Anisotropic Rabi model: which of two sectors lies lower

A doublet (σz = ±1, σ₊ = σ₋† = |↑⟩⟨↓|) couples to an untruncated oscillator a. In units of a's quantum,
H = a†a + σz + (aσ₊ + a†σ₋) + 0.6(a†σ₊ + aσ₋).
E₁ is the lowest energy among the states that H connects to |0,↓⟩ (no quanta), and E₂ the same for |0,↑⟩. Enclose E₂ − E₁.

Bounds are rounded outwards (lower ones down, upper ones up), and pivots are rounded down. Gaps come from the printed numbers.

First sector. aσ₊ annihilates |0,↓⟩, and a†σ₊ and a†σ₋ alternately generate |0,↓⟩, |1,↑⟩, |2,↓⟩, |3,↑⟩, |4,↓⟩, …. In this chain d(n) = ⟨n|H|n⟩ and β(n) = ⟨n−1|H|n⟩², counting sites from 0.
|2j,↓⟩: d(2j) = 2j − 1, β(2j) = 2j.
|2j+1,↑⟩: d(2j+1) = (2j+1) + 1 = 2j + 2, β(2j+1) = 0.36(2j+1).
Thus d = −1, 2, 1, 4, 3, 6, 5, 8, … and β = 0, 0.36, 2, 1.08, 4, 1.8, 6, 2.52, ….

Second sector. aσ₋ annihilates |0,↑⟩, and a†σ₋ and a†σ₊ alternately generate |0,↑⟩, |1,↓⟩, |2,↑⟩, |3,↓⟩, |4,↑⟩, ….
|2j,↑⟩: d(2j) = 2j + 1, β(2j) = 0.36(2j).
|2j+1,↓⟩: d(2j+1) = (2j+1) − 1 = 2j, β(2j+1) = 2j+1.
Thus d = 1, 0, 3, 2, 5, 4, 7, 6, … and β = 0, 1, 0.72, 3, 1.44, 5, 2.16, 7, ….

In the first sector, ψ = (50, −14, 10, −2) has Σψ² = 2800 and Σdψ² = −2500 + 392 + 100 + 16 = −1992, and the links subtract 2(700√0.36 + 140√2 + 20√1.08) ≥ 1277.5, so ⟨H⟩ ≤ (−1992 − 1277.5)/2800 ≤ −1.167. For any weight q > 0, a link can lower the energy by at most qψ(n)² + (β/q)ψ(n−1)², by a completed square. So H ≥ diag R, with R(n) = d(n) − q(n) − β(n+1)/q(n+1) and q(0) = 0. In the second sector, q(2j) = 0.9(2j) and q(2j+1) = 0.8(2j+1) give
R(2j) = 2j + 1 − 0.9(2j) − 1.25 = 0.2j − 0.25,
R(2j+1) = 2j − 0.8(2j+1) − 0.4 = 0.4j − 1.2.
Beyond site 4, R(n) ≥ R(5) = −0.4 ≥ x = −0.824, so there the pivots of H − x, eliminated inwards by p(n) = d(n) − x − β(n+1)/p(n+1), are at least q(n). From q(5) = 4, rounding down:
p(4): 5.824 − 5/4 → 4.574
p(3): 2.824 − 1.44/4.574 → 2.509
p(2): 3.824 − 3/2.509 → 2.628
p(1): 0.824 − 0.72/2.628 → 0.55
p(0): 1.824 − 1/0.55 → 0.005
All are positive, so E₂ ≥ −0.824 > −1.167 ≥ E₁.

Conversely, for E₂, ψ = (11, −20, 6, −4, 1) has Σψ² = 574 and Σdψ² = 121 + 108 + 32 + 5 = 266, and the links subtract 2(220√1 + 120√0.72 + 24√3 + 4√1.44) ≥ 736.38, so ⟨H⟩ ≤ (266 − 736.38)/574 ≤ −0.819. For E₁, q(2j) = 0.8(2j) and q(2j+1) = 0.8(2j+1) give
R(2j) = 2j − 1 − 0.8(2j) − 0.45 = 0.4j − 1.45,
R(2j+1) = 2j + 2 − 0.8(2j+1) − 1.25 = 0.4j − 0.05.
Beyond site 3, R(n) ≥ R(4) = −0.65 ≥ x = −1.172, and from q(4) = 3.2:
p(3): 5.172 − 4/3.2 → 3.922
p(2): 2.172 − 1.08/3.922 → 1.896
p(1): 3.172 − 2/1.896 → 2.117
p(0): 0.172 − 0.36/2.117 → 0.001
Hence 0.343 ≤ E₂ − E₁ ≤ −0.819 + 1.172 = 0.353.

With more digits, and the two gaps' sum relative to the splitting of about 0.347:
last site kept | E₁ | E₂ | both gaps/splitting | decided | time
1 | [−1.186, −1.115] | [−0.93, −0.61] | 1.1 | yes | 8 ms
2 | [−1.179, −1.161] | [−0.827, −0.759] | 0.25 | yes | 8 ms
3 | [−1.1703, −1.1677] | [−0.826, −0.813] | 0.045 | yes | 6 ms
4 | [−1.16978, −1.16949] | [−0.8228, −0.8205] | 0.0075 | yes | 8 ms
6 | [−1.1696671, −1.1696646] | [−0.822439, −0.822410] | 9.1e-5 | yes | 8 ms
So 0.347225 ≤ E₂ − E₁ ≤ 0.347258 from the last row, against 1 without the coupling. The last row's upper states have ⟨a†a⟩ ≈ 0.159 and ⟨σz⟩ ≈ −0.853, against ⟨a†a⟩ ≈ 0.941 and ⟨σz⟩ ≈ −0.440 (uncertified).

With the couplings scaled by λ:
λ | E₂ − E₁
0.25 | [0.934, 0.935]
0.5 | [0.772, 0.773]
0.75 | [0.565, 0.566]
1 | [0.347, 0.348]
1.25 | [0.156, 0.157]
1.5 | [0.0396, 0.0397]
2 | [−0.00369, −0.00368]
Both levels are continuous in λ, so they cross between λ = 1.5 and 2.